Bounds on the magnetization curve of the spin-1 Heisenberg antiferromagnet on the simplex-decorated hyperoctagon lattice, J = (1, 1/3)

Spins 1 sit on the infinite hyperoctagon lattice with every site replaced by a fully connected group of sites, one for each of its bonds. Its 3D cell has twelve sites (A1 to A12), and A11(0,0,1) is A11 shifted by (0,0,1) cells. Each cell's 18 bonds form two symmetry classes:
class 1, J₁ = 1: A1–A9, A1–A11, A2–A3, A2–A4, A3–A4, A5–A7, A5–A8, A6–A10, A6–A12, A7–A8, A9–A11, A10–A12 (making triangles)
class 2, J₂ = 1/3: A1–A2, A3–A5, A4–A6, A7–A11(0,0,1), A8–A10(−1,0,0), A9–A12(0,1,0) (making dimers)
H = Σ J Sᵢ·Sⱼ − h Σ Sᶻᵢ counts each bond once, with ħ = 1. Bound the ground-state energy per site e at every h ≥ 0, and the field h* at which all spins become polarized.

Decimal bounds and ranges are rounded outwards (lower ends down, upper ends up). Gaps come from the rounded bounds.

Let c₁, c₂ be the mean of ⟨S·S⟩ over each class, and m that of ⟨Sᶻ⟩. Then e = c₁ + (1/6)c₂ − hm. A piece with total spin T has Tᶻ ≤ T, so any rising line under its levels, plotted against T, is an operator inequality in Tᶻ. Averaged over the piece's symmetry copies, it holds for these means in any state. S₁, S₂, … are a piece's spins as listed, and a sum of spins shares its letter with its quantum number.

The bond A1–A9 has levels −2, −1, 1 at T = 0, 1, 2, so c₁ ≥ max[−2, 2m − 2, 4m − 3].
The bond A1–A2 likewise gives c₂ ≥ max[−2, 2m − 2, 4m − 3].
(a) On the triangle {A1, A9, A11}, T = S₁+S₂+S₃ gives S₁·S₂ + S₁·S₃ + S₂·S₃ = (1/2)T(T+1) − 3. Its lowest level for each T is −3, −2, 0, 3 at T = 0, 1, 2, 3, and Tᶻ averages to 3m. So
  3c₁ ≥ max[−3, 3m − 3, 6m − 4, 9m − 6].
(b) On the tailed triangle {A1, A2, A9, A11}, K = S₃+S₄, L = S₂+K and T = S₁+L give 2S₁·L + S₃·S₄ = T(T+1) − L(L+1) + (1/2)K(K+1) − 4. Its lowest level for each T is −6, −7, −7, −1, 7 at T = 0, 1, 2, 3, 4, and Tᶻ averages to 4m. So
  5c₁ + 2c₂ ≥ max[−7, 24m − 19, 32m − 25].

Minimizing e under these, with c₁ ≤ 1, c₂ ≤ 1 and |m| ≤ 1, gives a broken line:
h | optimal c₁, c₂ | optimal m | e ≥
0 to 7/12 | −1, −1 | 0 | −7/6
7/12 to 4/3 | −7/9, −14/9 | 2/9 | −28/27 − (2/9)h
4/3 to 7/3 | −2/3, −4/3 | 1/3 | −8/9 − (1/3)h
7/3 to 8/3 | −1/3, −1 | 1/2 | −1/2 − (1/2)h
8/3 to 11/3 | 0, −1/3 | 2/3 | −1/18 − (2/3)h
above 11/3 | 1, 1 | 1 | 7/6 − h
As e is concave in h, and its slope is at least −1, only the corners need proof, each by a positive combination of the inequalities. For example:
  h = 0: e = (7/12)c₁ + (1/12)(5c₁ + 2c₂) ≥ −7/12 − 7/12 = −7/6
  h = 7/3: e = (1/6)(c₂ − 2m) + (c₁ − 2m) ≥ −1/3 − 4/3 = −5/3
  h = 11/3: e = (1/6)(c₂ − 4m) + (c₁ − 3m) ≥ −1/2 − 2 = −5/2

Trial states give upper bounds. In the cone state the spins have azimuth 0° at A1, 180° at A2, 60° at A3, 300° at A4, 240° at A5, 120° at A6, 0° at A7, 120° at A8, 120° at A9, 0° at A10, 240° at A11, 240° at A12, advancing by 60°, 60° and 300° per cell along the axes, and one polar angle θ. So e ≤ −(2/3) sin²θ + (7/6) cos²θ − h cos θ, which is least at cos θ = (3/11)h, up to 1.
State 1 has each class-1 triangle at its lowest level with T = Tᶻ = 0: c₁ = −1, c₂ = 0 and m = 0, so e ≤ −1.
State 2 has each class-1 triangle at its lowest level with T = Tᶻ = 1, shared equally by its sites: c₁ = −2/3, c₂ = 1/9 and m = 1/3, so e ≤ −35/54 − (1/3)h.
State 3 has each class-1 triangle at its lowest level with T = Tᶻ = 2, shared equally by its sites: c₁ = 0, c₂ = 4/9 and m = 2/3, so e ≤ 2/27 − (2/3)h.
State 4 has all spins up: c₁ = 1, c₂ = 1 and m = 1, so e ≤ 7/6 − h.

The pieces are added one at a time below. Gaps are relative to 1.000, the size of the trial energy at h = 0. The last column is what the inequalities allow once e is at most the trial energy, before that is rounded.
h | e ≥ from bonds | with (a) | with (b) | e ≤ | gap | m over its saturated value
0 | −2.334 | −1.334 | −1.167 | −1.000 (state 1) | 17% | ≤ 0.25
1 | −2.334 | −1.334 | −1.260 | −1.000 (state 1) | 26% | ≤ 0.50
2 | −2.334 | −1.556 | −1.556 | −1.314 (state 2) | 24% | 0.10 to 0.72
3 | −2.667 | −2.056 | −2.056 | −1.925 (state 3) | 13% | 0.38 to 0.87

Above h = 11/3 the lower bound equals the polarized state's energy, so h* ≤ 11/3 < 3.667. The cone is lower than that state up to h = 11/3. So h* = 11/3 exactly.